Handy–Bessis bounds for the double well x⁶ − 0.1x⁴

A particle on the whole line has H = p² + V, with V = x⁶ − 0.1x⁴ and ħ = 2m = 1. V has local minima of −1.48×10⁻⁴ at x ≈ ±0.258; a local maximum of 0 at x = 0. Bound the lowest level, E₀.

Bounds, including derived ones, are rounded outwards (lower ones down, upper ones up). Widths come from the printed numbers.

The lowest state has no node, so μₜ = ∫xᵗψ dx are the moments of a positive measure. For a test function h, (H − E)h = R with
  R = −h″ + (x⁶ − 0.1x⁴ − E)h.
At E = E₀, ∫Rψ dx = 0. Taking h = xᵗ for even t gives
  μₜ₊₆ − 0.1μₜ₊₄ − Eμₜ − t(t − 1)μₜ₋₂ = 0
With μ₀ = 1, in terms of E, μ₂ and μ₄,
  μ₆ = E + 0.1μ₄
  μ₈ = 2 + 0.1E + Eμ₂ + 0.01μ₄
  μ₁₀ = 0.2 + 0.01E + 12μ₂ + 0.1Eμ₂ + 0.001μ₄ + Eμ₄
  μ₁₂ = (200 + 10E + 10000E² + 12000μ₂ + 100Eμ₂ + 300001μ₄ + 2000Eμ₄)/10000
  μ₁₄ = (200 + 5800010E + 20000E² + 12000μ₂ + 100Eμ₂ + 100000E²μ₂ + 860001μ₄ + 3000Eμ₄)/100000

Their Hankel matrix must be positive. For instance,
  μ₂μ₆ − μ₄² = Eμ₂ + 0.1μ₂μ₄ − μ₄² ≥ 0
  μ₄μ₈ − μ₆² = −E² + 2μ₄ − 0.1Eμ₄ + Eμ₂μ₄ ≥ 0
Where that fails, some h has R > 0, which the integral above forbids at E₀. At E = 0.8,
  h = x⁴ − 7x² + 14
  h″ = 12x² − 14
  R = x¹⁰ − 7.1x⁸ + 14.7x⁶ − 2.2x⁴ − 6.4x² + 2.8
R is positive, with minimum 0.46 at x ≈ ±0.734. As h > 0 too, the local energy E + R/h exceeds E, and E₀ > 0.8 (Barta).
At E = 1.4,
  h = x⁶ − 16x⁴ + 83x² − 120
  h″ = 30x⁴ − 192x² + 166
  R = x¹² − 16.1x¹⁰ + 84.6x⁸ − 129.7x⁶ + 4.4x⁴ + 75.8x² + 2
R is positive, with minimum 2.0 at x = 0. Here h changes sign at x ≈ ±1.54. Kept only where h < 0, so that hR < 0, the test function is a trial state of energy below E, so E₀ < 1.4.
The table has the best bounds found as more moments are used, each with an exactly checked h. Diagonalization guides the search for E. The interval's width is relative to the first excitation energy, E₁ − E₀ ≈ 3.14.

moments up to | largest parity block | E₀ | width | seconds
x⁶ | 2 | ≥ −0.1 | — | 0.02
x⁸ | 3 | ≥ −0.1 | — | 0.02
x¹⁰ | 3 | ≥ 0.92 | — | 0.03
x¹² | 4 | [0.99, 1.35] | 0.11 | 0.03
x¹⁴ | 4 | [0.99, 1.157] | 0.053 | 0.03
x¹⁶ | 5 | [1.078, 1.157] | 0.025 | 0.03
x²⁰ | 6 | [1.105, 1.1220] | 0.0054 | 0.04
x²⁴ | 7 | [1.1194, 1.1218] | 7.6×10⁻⁴ | 0.05
x²⁸ | 8 | [1.11986, 1.12014] | 8.9×10⁻⁵ | 0.06
x³² | 9 | [1.119984, 1.120024] | 1.3×10⁻⁵ | 0.07
x⁴⁰ | 11 | [1.12001634, 1.12001715] | 2.6×10⁻⁷ | 0.1

Any positive factor may multiply both the measure and the test function, which changes the recursion. With moments up to x¹², and factors scaled to the diagonalized state's size:

factor | E₀ | width
exp(−0.3x²) | [1.06, 1.46] | 0.13
exp(−0.8x²) | [0.94, 1.22] | 0.089
exp(−2x²) | [1.087, 1.46] | 0.12
exp(−0.2x⁴) | [0.89, 1.22] | 0.11
exp(−0.5x⁴) | ≤ 1.40 | —
exp(−x⁴) | ≤ 1.60 | —

With the factor exp(−0.8x²),
  R = −h″ + 3.2xh′ + (x⁶ − 0.1x⁴ − 2.56x² + 1.6 − E)h
  μₜ₊₆ − 0.1μₜ₊₄ − 2.56μₜ₊₂ + [1.6(2t + 1) − E]μₜ − t(t − 1)μₜ₋₂ = 0
At E = 1.1,
  h = x⁸ − 4.3x⁶ − 4x⁴ + 14.7x² + 59
  h′ = 8x⁷ − 25.8x⁵ − 16x³ + 29.4x
  h″ = 56x⁶ − 129x⁴ − 48x² + 29.4
  R = x¹⁴ − 4.4x¹² − 6.13x¹⁰ + 52.208x⁸ − 72.94x⁶ + 32.268x⁴ − 1.61x² + 0.1
R is positive, with minimum 0.079 at x ≈ ±0.166. Also h > 0, so E₀ > 1.1.
At E = 1.15,
  h = x¹⁰ − 14x⁸ + 50x⁶ + 40x⁴ − 130x² − 574
  h′ = 10x⁹ − 112x⁷ + 300x⁵ + 160x³ − 260x
  h″ = 90x⁸ − 784x⁶ + 1500x⁴ + 480x² − 260
  R = x¹⁶ − 14.1x¹⁴ + 48.84x¹² + 103.29x¹⁰ − 716.7x⁸ + 1103.1x⁶ − 579.8x⁴ + 98.94x² + 1.7
R is positive, with minimum 1.7 at x = 0. Here h changes sign at x ≈ ±1.85, so E₀ < 1.15.

moments up to | E₀ with this factor | width | seconds
x⁶ | ≥ −0.1 | — | 0.02
x⁸ | [0.81, 2.2] | 0.44 | 0.02
x¹⁰ | [0.81, 1.25] | 0.14 | 0.03
x¹² | [0.94, 1.22] | 0.089 | 0.03
x¹⁴ | [1.107, 1.22] | 0.036 | 0.03
x¹⁶ | [1.107, 1.139] | 0.010 | 0.04
x²⁰ | [1.1185, 1.1220] | 0.0011 | 0.04
x²⁴ | [1.11957, 1.12011] | 1.7×10⁻⁴ | 0.05
x²⁸ | [1.120008, 1.12009] | 2.6×10⁻⁵ | 0.07
x³² | [1.120009, 1.1200190] | 3.2×10⁻⁶ | 0.07
x⁴⁰ | [1.12001680, 1.12001689] | 2.9×10⁻⁸ | 0.1

Perturbation theory about the oscillator 2.56x², whose lowest state is exp(−0.8x²), multiplies that state by 1 + h₁ + h₂ + …, with
  h₁ = (22827x² − 14040x⁴ − 6400x⁶)/122880
  h₂ = (29838214395x² + 16608476916x⁴ + 5000487360x⁶ + 2263584000x⁸ + 1087488000x¹⁰ + 163840000x¹²)/120795955200
Its partial sums, of the terms as rounded, compare with the best bounds on E₀ as follows.

order | energy term | sum | (sum − nearer bound)/(E₁ − E₀)
0 and 1 | 25159/20480 ≈ 1.228 | 1.228 | 0.034
2 | ≈ −0.494 | 0.734 | −0.12
3 | ≈ 3.770 | 4.504 | 1.1
4 | ≈ −53.298 | −48.794 | −16

Let E* be the lowest level for odd states. With test functions x exp(−0.8x²) h,
  R = −h″ + (3.2x − 2x⁻¹)h′ + (x⁶ − 0.1x⁴ − 2.56x² + 4.8 − E)h
  μₜ₊₆ − 0.1μₜ₊₄ − 2.56μₜ₊₂ + [1.6(2t + 3) − E]μₜ − t(t + 1)μₜ₋₂ = 0
  μ₆ = −4.8 + E + 2.56μ₂ + 0.1μ₄
  μ₈ = 5.52 + 0.1E − 10.944μ₂ + Eμ₂ + 2.57μ₄
  μ₁₀ = (−58680 + 12850E + 127296μ₂ + 500Eμ₂ − 85435μ₄ + 5000Eμ₄)/5000
At E = 4.16,
  h = x⁸ − 3x⁶ − 8x⁴ + 8x² + 82.4
  h′ = 8x⁷ − 18x⁵ − 32x³ + 16x
  h″ = 56x⁶ − 90x⁴ − 96x² + 16
  R = x¹⁴ − 3.1x¹² − 10.26x¹⁰ + 42.72x⁸ − 29.44x⁶ − 10.24x⁴ + 5.376x² + 4.736
R is positive, with minimum 0.61 at x ≈ ±0.958. Also h > 0, so E* > 4.16.
At E = 4.29,
  h = x¹⁰ − 10x⁸ + 24x⁶ + 28x⁴ − 30x² − 346
  h′ = 10x⁹ − 80x⁷ + 144x⁵ + 112x³ − 60x
  h″ = 90x⁸ − 560x⁶ + 720x⁴ + 336x² − 60
  R = x¹⁶ − 10.1x¹⁴ + 22.44x¹² + 83.71x¹⁰ − 465.34x⁸ + 778.36x⁶ − 523.92x⁴ + 118.46x² + 3.54
R is positive, with minimum 0.81 at x ≈ ±0.813. Here h changes sign at x ≈ ±2.07, so E* < 4.29.
Moments up to x⁴⁰ put E* in [4.25980486, 4.25980530], and E* − E₀ in [3.13978797, 3.13978850].